H in a magnetic field of 4 and in a cavity of radius 1.5, m = −1: finding a lower bound with a short, complete proof

An electron moves at distance r from a charge 1 fixed at the origin, and at distance ρ from the z axis. A magnetic field of strength 4 is parallel to z. In the symmetric gauge, and with spin left out, it adds 4²/8 times the squared distance from the axis, and 4/2 times the angular momentum about it. A hard wall confines it to r ≤ 1.5. E is the lowest level with angular momentum −1 about the z axis. In atomic units
  H = −∇²/2 + V, with V = −1/r − 2 + 2ρ².
A large variational calculation gives a computed E, which guides the searches but is not used in the proofs. The task is to prove a lower bound without a basis set, and to find an upper bound.

The configurations are 0 ≤ ρ ≤ r ≤ 1.5. The lowest state is unique and has no nodes beyond those that its symmetry forces, so it is χ times a function of r and ρ, where χ = x − iy. As ∇²χ = 0, ∇²(χf) = χΔf, where Δf = ∇²f + 2∇χ·∇f/χ. Then
  |∇r|² = 1, |∇ρ|² = 1, ∇r·∇ρ = ρ/r, Δr = 4/r, Δρ = 3/ρ.

The local energy of φ = χ exp(−S) is
  W = Hφ/φ = V + ΔS/2 − |∇S|²/2.
For any state ψ of this form, integration by parts gives ⟨ψ|H − W|ψ⟩ = ∫|∇ψ − ψ∇φ/φ|²/2 ≥ 0, so E ≥ inf W (Barta's inequality). Here S must be finite inside the region. It may have cusps, but no kink across a surface, which would add a delta function to W. To be checked by hand, the proof must be short, so allow at most 20 terms in the numerator of W minus a constant, as one fraction in r and ρ. Limits are for ε → 0⁺. Proved bounds are rounded outwards.

A beam search adds simple terms to S one at a time, within that limit, with constants sized from the variational calculation. At each step it keeps up to three forms of S, judged by their gap to the computed E and the length of the numerator, and in all it tries about 30. The steps below retrace the start of the winning form, and show in hindsight that all but the last fall short of the final bound. Each new term is compared with others that are picked afterwards, from those that do clearly worse, or from the best few of those that are too long for the search.

Start with S = αr + β ln(2.25 − r²), for which
  W = (2α − 1)/r − 2 + 2ρ² − 5β/(2.25 − r²) − 2βr²/(2.25 − r²)² − (α − 2βr/(2.25 − r²))²/2.
A search over simple configurations finds a few that bound inf W from above.
  At r = 1.5 − ε, ρ = 0 (at the wall, along the axis), ε²W tends to C₁ = −β²/2 − β/2, which must not be negative.
  At r = 1, ρ = 0 (along the axis), W is W₁ = −α²/2 + 8αβ/5 − 32β²/25 + 2α − 132β/25 − 3.
So inf W ≤ W₁ + 3C₁ = −α²/2 + 8αβ/5 − 139β²/50 + 2α − 339β/50 − 3 = 17041/15000 − (5α − 8β − 10)²/50 − (150β + 179)²/15000. Whatever the coefficients, that is at most 1.2.

Some candidates for a term γf, with all the coefficients optimized (computed):
  f | terms in the numerator | best γ | inf W
  r/(1 + ρ²) | 36 | −0.78 | 2.16
  r²/(2 + r) | 19 | 1.0 | 0.99
  ρ² | 12 | 0.38 | 2.23
The winning form has f = ρ², for which Δf = 8, so that S = αr + β ln(2.25 − r²) + γρ².
The winning form has one more term, ln(2 + r), which raises inf W to about 2.32 (computed). But no short proof is found beyond this step, so stop here.
This step's optimum has α ≈ 0.862, β ≈ −0.971 and γ ≈ 0.376. To leave room to round the coefficients, aim for E ≥ 2.2. No short proof of that is found, nor of E ≥ 2.15, so settle for E ≥ 2. The best bound proved along the way is E ≥ 2.2, with S = 22r/25 − 24 ln(2.25 − r²)/25 + 19ρ²/50, but its proof is not short enough to check by hand.

Round the coefficients to fractions one at a time, optimizing the rest again. Repeat with larger denominators, and keep the shortest proof found. With S = 3r/4 − 7 ln(2.25 − r²)/8 + ρ²/2,
  ∂S/∂r = 3/4 + 7r/(4(2.25 − r²)) = (27 + 28r − 12r²)/(4(9 − 4r²))
  ∂S/∂ρ = ρ
  ΔS = 3/r + 4 + 35/(4(2.25 − r²)) + 7r²/(2(2.25 − r²)²)
Multiply W − 2 by D = 32r(9 − 4r²)², which is positive, one part at a time:
  D(V − 2) = −2592 − 10368r + 2304r² + 9216r³ + 5184rρ² − 512r⁴ − 2048r⁵ − 4608r³ρ² + 1024r⁵ρ²
  DΔS/2 = 3888 + 10224r − 3456r² − 5952r³ + 768r⁴ + 1024r⁵
  D|∇S|²/2 = r(27 + 28r − 12r²)² + 8ρ²(27 + 28r − 12r²)(9 − 4r²) + 16rρ²(9 − 4r²)²
    = 729r + 1512r² + 1944ρ² + 136r³ + 3312rρ² − 672r⁴ − 1728r²ρ² + 144r⁵ − 2048r³ρ² + 384r⁴ρ² + 256r⁵ρ²
  N = D(W − 2) = 1296 − 873r − 2664r² − 1944ρ² + 3128r³ + 1872rρ² + 928r⁴ + 1728r²ρ² − 1168r⁵ − 2560r³ρ² − 384r⁴ρ² + 768r⁵ρ²
Put r = 3v/2 and ρ = 3vw/2, with 0 ≤ v ≤ 1 and 0 ≤ w ≤ 1. Then
  2N = 2592 − 2619v − 11988v² + 21114v³ + 9396v⁴ − 8748v²w² − 17739v⁵ + 12636v³w² + 17496v⁴w² − 38880v⁵w² − 8748v⁶w² + 26244v⁷w²
    = 27(1 − w²)N₁ + 27w²N₂
  N₁ = 96 − 97v − 444v² + 782v³ + 348v⁴ − 657v⁵ = 2(1 − v)²(6 − 7v²)² + 288v⁴(1 − v) + 177v⁴(1 − v²) + (1 − v)⁴(24 + 143v + 79v²) + v² + 27v⁴
  N₂ = 96 − 97v − 768v² + 1250v³ + 996v⁴ − 2097v⁵ − 324v⁶ + 972v⁷
    Its terms come closest to cancelling near v = 0.88, so try simple squares, including some that are small there, and choose among them by linear programming:
    = (1 − v²)(2 − 5v + 3v²)²(47 + 184v + 156v²)/2 + v⁵(17 + 10v)(5 − 6v)² + (1 − v)²(4 + 18v + v² + 2v³ + 3v⁴ + 262v⁵ + 684v⁶)/2 + v⁷
In the final forms, every term is a product of squares and of factors that are nonnegative in the allowed ranges, so W ≥ 2 everywhere, and E ≥ 2.

For an upper bound, try ψ = χP, with P equal to (2.25 − r²) times a polynomial. With the parameters optimized (computed), a constant polynomial gives 3.543.
For one more term in it, eight candidates are tried. The best, and a few of those that do clearly worse, would give:
  ρ²: 2.697
  ρ⁴: 2.929
  r: 2.501
  r³: 2.715
  rρ²: 2.761
Keep r.
The other seven are tried for the next term, and are listed in the same way:
  r³: 2.469
  rρ²: 2.500
  r²: 2.471
  ρ²: 2.498
  r² − ρ²: 2.483
Keep r³.

Take S = 0 and P = (12 − 9r + r³)(2.25 − r²). By the variational principle E ≤ ⟨WP² + |∇P|²/2⟩/⟨P²⟩, where ⟨X⟩ is the mean of X with weight |χ|². Here
  W = V + ΔS/2 − |∇S|²/2 = −1/r − 2 + 2ρ²
  P² = 729 − 2187r/2 − 3807r²/16 + 2187r³/2 − 2493r⁴/8 − 324r⁵ + 2673r⁶/16 + 24r⁷ − 45r⁸/2 + r¹⁰
  |∇P|²/2 = (81 + 96r − 135r² + 20r⁴)²/32
Averaged over directions with weight |χ|², ρ² → 4r²/5. The radial integral has the weight r⁴, with r from 0 to 1.5. Every integrand is then a polynomial.
With the exact means, ⟨P²⟩ ≈ 12.962 and ⟨WP² + |∇P|²/2⟩ ≈ 32.017, which proves E ≤ 2.471.

Together, 2 ≤ E ≤ 2.471, a window of 0.471.